Lower bounds from spin-reflection positivity for an 11-site piece of the square lattice in the Hubbard model

The sites, with one orbital each, lie on a square grid:

 1   2   3   4   5
 6   7   8
 9  10  11

The 14 nearest-neighbour bonds are 1–2–3–4–5, 6–7–8, 9–10–11, 1–6, 2–7, 3–8, 6–9, 7–10 and 8–11. The Hamiltonian is H = −t Σ hᵢⱼ + U Σ nᵢ↑nᵢ↓, where hᵢⱼ = Σσ (c†ᵢσ cⱼσ + h.c.) hops along a bond. Here t = 1 and U = 6, so energies are in units of t.

E(M) is the lowest energy of this finite lattice model with 11 electrons and Sᶻ = M, that is, with total spin at least M. We certify these energies and the spin gap.

Bounds are rounded outwards (lower ones down, upper ones up), unless marked ≈. Differences and percentages come from the printed numbers.

Sites 1, 3, 5, 7, 9 and 11 form one sublattice, against five in the other, and we start from half the difference, M = 1/2. Exchange particles and holes for the down spins, with a sign on one sublattice. A state becomes a 462×462 matrix W, indexed by the occupations a of six up electrons and b of six down holes. H acts as L(W) = TW + WT + D∘W, where T is the spinless hopping, ∘ multiplies entries, and D(a, b) = 36 − 6a·b. The cross term is minus a Gram matrix.

Replacing a Hermitian W by |W| can't raise that term and changes no other, so some lowest state has W₀ ⪰ 0 (Lieb). If W ≻ 0 and L(W) ⪰ eW, then E(1/2) tr(W₀W) = tr(W₀L(W)) ≥ e tr(W₀W). This matrix form of Barta's bound needs only 462×462 factorizations for 213,444 amplitudes. The one-electron levels are ±2.858, ±1.705, ±1.414, ±0.963 and 0 (three times). W = 1 has L(W) = 2T, so the lowest six give e ≈ 2×(−6.940) = −13.880. The best determinant found gives −4.33254 and a converged Lanczos vector −5.22724. Errors below are measured from the latter, as shares of the correlation energy between the two, 0.89470.

The matrix exp(−βT) is a projected spin-density-wave state, and multiplying its entries by exp(−gD), a Gutzwiller factor, keeps it positive. With tr W² = 1 and δ = 10⁻⁷ added to the diagonal, the largest e and the Rayleigh quotient bracket E(1/2) (a dash is below −100):

β | g = 0 | g = 0.05 | g = 0.1 | g = 0.2 | g = 0.3
0.15 | [−9.0, −3.4] | [−10.0, −2.7] | [−10.9, −2.1] | [−12.2, −1.2] | [−12.9, −0.7]
0.3 | [−8.9, −4.56] | [−7.4, −4.24] | [−8.7, −3.6] | [−10.7, −2.3] | [−12.0, −1.3]
0.4 | [−24, −4.51] | [−6.7, −4.65] | [−7.5, −4.23] | [−9.9, −2.8] | [−11.5, −1.7]
0.7 | [–, −3.0] | [−22, −4.52] | [−6.8, −4.92] | [−8.2, −3.9] | [−10.3, −2.5]
1.5 | [–, −0.1] | [−49, −2.8] | [−18, −4.35] | [−8.9, −4.66] | [−9.5, −3.3]
3 | [–, 1.0] | [−61, −1.8] | [−27, −3.6] | [−14.7, −4.57] | [−12.9, −3.4]

The best lower bound here, at β = 0.4 and g = 0.05, errs by 165%, and the best upper bound, at β = 0.7 and g = 0.1, by 34%. Lanczos vectors grown from W = 1 needn't be positive, so δ is tuned for their lower bounds.

steps | least eigenvalue of W | δ | E(1/2) ≥ | error | E(1/2) ≤ | error
4 | −0.006 | 0.03 | −7.16 | 216% | −4.630 | 67%
8 | −0.005 | 0.01 | −6.92 | 189% | −5.074 | 17%
12 | −0.003 | 0.03 | −8.81 | 400% | −5.183 | 4.9%
16 | −3×10⁻⁴ | 0.01 | −8.18 | 330% | −5.212 | 1.7%
24 | 2×10⁻⁵ | 0.001 | −6.89 | 186% | −5.22647 | 0.086%
32 | 10⁻⁴ | 10⁻⁴ | −5.36 | 15% | −5.22722 | 0.0022%

After 125 Lanczos steps, W's eigenvalues begin 0.580, 0.262, 0.247, 0.221 and 0.167. With δ = 10⁻⁹ it proves −5.22725 ≤ E(1/2) ≤ −5.22724, in 1.3 s. Other sectors go the same way.

M | size of W | free electrons | E(M) ≥ | E(M) ≤ | E(M) − E(M − 1)
1/2 | 462 | −13.880 | −5.2273 | −5.2272 | –
3/2 | 330 | −13.880 | −4.8609 | −4.8608 | [0.3663, 0.3665]
5/2 | 165 | −11.954 | −4.2050 | −4.2049 | [0.6558, 0.6560]
7/2 | 55 | −9.126 | −3.2670 | −3.2669 | [0.9379, 0.9381]
9/2 | 11 | −5.716 | −2.0220 | −2.0219 | [1.2449, 1.2451]
11/2 | 1 | 0.000 | 0.0000 | 0.0000 | [2.0219, 2.0220]

So the ground state is a doublet, and the lowest state of higher spin is 0.3663 to 0.3665 above it, against 0.000 for free electrons.